Young-diagram inequalities for the SU(5) chain

For each n ∈ ℤ, the site aₙ has five states (colours), P swaps two sites, and

H = Σₙ P(aₙ, aₙ₊₁).

Bound the ground-state energy per site, e, in exact rationals.

Bounds and percentage ranges are rounded outwards (lower ends down, upper ends up), but values after ≈ are rounded to the nearest. The gap and percentages come from the printed bounds.

Averaged over n, let x = ⟨P(aₙ, aₙ₊₁)⟩, so that e = x. A block here is two groups of sites, with one coupling inside each and one between them. The sum P(A) of all swaps in a group equals Σ(column − row) over the boxes of its Young diagram, which has at most five rows and is written by row lengths. The swaps across are P(A; B) = P(A ∪ B) − P(A) − P(B), and α⊗β → γ gives the diagrams of A, B and A ∪ B. A block's lowest level is a linear inequality on the means, and a linear program combines these.

Single bonds give x ≥ −1, so e ≥ −1. Such blocks of three, four, five or six gain nothing in x alone.

Bring in the uncoupled p = ⟨P(aₙ, aₙ₊₂)⟩ and q = ⟨P(aₙ, aₙ₊₃)⟩, which must cancel in the end:
- 2P(a₁, a₃; a₂) − P(a₁, a₃) is least for [11]⊗[1] → [111], at 2(−3 + 1) − (−1) = −3, tied with [2]⊗[1] → [21], so 4x − p ≥ −3.
- 2P(a₁, a₄; a₂) − P(a₁, a₄) is least for [11]⊗[1] → [111], at 2(−3 + 1) − (−1) = −3, tied with [2]⊗[1] → [21], so 2x + 2p − q ≥ −3.
- P(a₁, a₂, a₅, a₆; a₃, a₄) − P(a₃, a₄) is least for [1111]⊗[2] → [21111], at (−9 + 6 − 1) − 1 = −5, tied with [211]⊗[11] → [21111], [211]⊗[2] → [2211] and [22]⊗[2] → [222], so x + 4p + 2q ≥ −5.
Then e = (8/37)(4x − p) + (2/37)(2x + 2p − q) + (1/37)(x + 4p + 2q) ≥ −24/37 − 6/37 − 5/37 = −35/37 ≈ −0.9459. An optimal point is x = −35/37, p = −29/37, q = −17/37.

All two-group blocks of up to six among seven consecutive sites, with 6 unknowns, give e ≥ −33/35 ≈ −0.9429 from 5 inequalities, a separate certificate that is not printed. The uncoupled p and q were picked with hindsight, by trying subsets of the means in this program's certificate.

From above, take products of antisymmetrized blocks. A swap is −1 inside one, and between blocks its mean is the chance of equal colours. Periods of 1, 2, 3, 4 and 5 sites were searched.
- Single sites, repeated every two sites: give colour 1 to a₁ and colour 2 to a₂. Then x = 0, so e ≤ 0.
- Pairs, repeated every four sites: antisymmetrize a₁a₂ in colours {1, 2} and a₃a₄ in colours {3, 4}. Then x = (−2×1 + 2×0)/4 = −1/2, so e ≤ −1/2 = −0.5.
- Up to five sites, repeated every five sites: antisymmetrize a₁a₂a₃a₄a₅ in a singlet. Then x = (−4×1 + 1/5)/5 = −19/25, so e ≤ −19/25 = −0.76.

Numerically, weighted clusters of 7 sites certify e ≥ −0.922 (0.4 s), and a matrix-product state of bond dimension 32 certifies e ≤ −0.874 (3 s). The gap between the rational bounds −33/35 (from all two-group blocks) and −19/25 is 0.183, about 17% of the best upper bound's depth below the infinite-temperature energy of 0.2. By the numerical bounds, the rational lower bound's own error is 11 to 38% of that gap.

The matrix-product state has x = −0.875, p = −0.533 and q = −0.115 (uncertified).